Bounds on the addition energy of a seven-site cluster with 13 bonds in the Hubbard model

The seven sites have one orbital each, and the 13 bonds are 1–2–…–7, 1–7, 2–4, 2–5, 2–7, 3–5, 3–7 and 4–7. The Hamiltonian is H = −t Σ hᵢⱼ + U Σ nᵢ↑nᵢ↓, where hᵢⱼ = Σσ (c†ᵢσ cⱼσ + h.c.) hops along a bond. Here t = −1 and U = 8, so energies are in units of |t|.

E(N) is the lowest energy of this finite lattice model with N electrons and any spin. We bound Δ = E(10) + E(8) − 2E(9).

Bounds are rounded outwards (lower ones down, upper ones up). Differences and percentages come from the printed numbers.

The one-electron levels are −2.335, −1.553, −1, −0.380, 0.456, 0.793 and 4.019, so nine free electrons leave an open shell, with one in the orbital at 0.456. Site by site, the frontier orbital is (0.06, −0.23, −0.28, −0.28, 0.12, 0.84, 0.26) at 0.456.

energy | N = 8 | N = 9 | N = 10 | second difference
free electrons | −10.536 | −10.080 | −9.624 | 0.000
least interaction energy | 8 | 16 | 24 | 0
best determinant found (upper bounds) | 3.781 | 10.166 | 17.233 | 0.682
Lanczos vector (upper bounds) | 2.937 | 8.998 | 16.280 | 1.221

The Lanczos vectors have spins 1, 1/2 and 1. To prove Δ > 0, lower bounds on E(8) and E(10) must add up to more than 2×(8.998) = 17.996. For each N we minimize ⟨H⟩ over moments for which ⟨A†B⟩ is a positive semidefinite matrix and ⟨A†(Σnᵢ − N)⟩ = 0, averaging over the symmetry (3↔4), and verify the dual solution in interval arithmetic. For N = 9 every multiplet has a member with total Sᶻ = ½, so that is fixed too. Rung 0 draws A and B from 1, cᵢσ, nᵢ, nᵢ↑nᵢ↓, cᵢ↑cᵢ↓ and the spins Sᵢ, and each later rung adds a family, all together with adjoints, spin-rotated images and i ↔ j.

rung | added | most moments | seconds | E(8) ≥ | E(9) ≥ | E(10) ≥ | Δ ≥ | Δ ≤
0 | – | 223 | 0.2 | −2.063 | 5.921 | 14.377 | −5.682 | 7.375
1 | nᵢ↓cᵢ↑ on the 7 sites | 317 | 0.2 | 1.285 | 8.010 | 15.411 | −1.300 | 3.197
2 | Sᶻᵢcⱼ↑ + S⁻ᵢcⱼ↓ on the 13 bonds | 999 | 1.4 | 2.374 | 8.739 | 16.040 | 0.418 | 1.739
3 | Sᶻᵢcₖ↑ + S⁻ᵢcₖ↓ on the 8 pairs i, k two bonds apart | 1687 | 4.5 | 2.539 | 8.850 | 16.178 | 0.721 | 1.517
4 | Sᶻᵢ(nⱼ↓ − ½)cⱼ↑ + S⁻ᵢ(nⱼ↑ − ½)cⱼ↓ on the 13 bonds | 2917 | 17 | 2.666 | 8.925 | 16.213 | 0.883 | 1.367
5 | nᵢcⱼ↑ on the 13 bonds | 4479 | 50 | 2.713 | 8.949 | 16.234 | 0.951 | 1.319

Rung 2 is the first to prove Δ > 0. By the last, nine electrons are favoured over both 8 and 10 for every chemical potential between 8.998 − 2.713 = 6.285 and 16.234 − 8.998 = 7.236. Rung 3 shows that the determinants' 0.682 is too low. The last brackets on the three energies are 0.224, 0.049 and 0.046 wide, which makes that on Δ 0.368 wide, or 30% of the trial states' |Δ|.

Rung 4 gives these bounds when it is told less about the sector.

rung 4 with | E(8) ≥ | E(9) ≥ | E(10) ≥ | Δ ≥ | Δ ≤
no condition on Sᶻ | 2.666 | 8.907 | 16.213 | 0.883 | 1.403
only ⟨Σnᵢ⟩ = N | 2.664 | 8.905 | 16.212 | 0.880 | 1.407

These are some of the last rung's uncertified moments, with the symmetry-averaged trial states' in brackets.

moment | N = 8 | N = 9 | N = 10
⟨n₁⟩ | 1.108 (1.085) | 1.154 (1.148) | 1.316 (1.311)
⟨n₂⟩ | 1.233 (1.129) | 1.430 (1.438) | 1.494 (1.500)
⟨n₃⟩ | 1.128 (1.159) | 1.418 (1.421) | 1.513 (1.506)
⟨n₅⟩ | 1.128 (1.152) | 1.241 (1.244) | 1.490 (1.505)
⟨n₆⟩ | 1.084 (1.104) | 1.116 (1.107) | 1.165 (1.152)
⟨n₇⟩ | 1.190 (1.212) | 1.223 (1.221) | 1.510 (1.520)
Σ⟨nᵢ↑nᵢ↓⟩ | 1.215 (1.215) | 2.158 (2.160) | 3.094 (3.097)

Around other electron numbers, rung 3 gives:

N | E(N) ≥ | E(N) ≤ | Δ ≥ | trial Δ | Δ ≤
5 | −6.265 | −6.057 | – | – | –
6 | −5.290 | −4.928 | 0.592 | 0.961 | 1.685
7 | −2.999 | −2.838 | 2.925 | 3.685 | 4.007
8 | 2.539 | 2.937 | −0.023 | 0.286 | 1.082
9 | 8.850 | 8.998 | 0.721 | 1.221 | 1.517
10 | 16.178 | 16.280 | 0.605 | 0.790 | 0.994
11 | 24.315 | 24.352 | 0.205 | 0.308 | 0.382
12 | 32.731 | 32.732 | – | – | –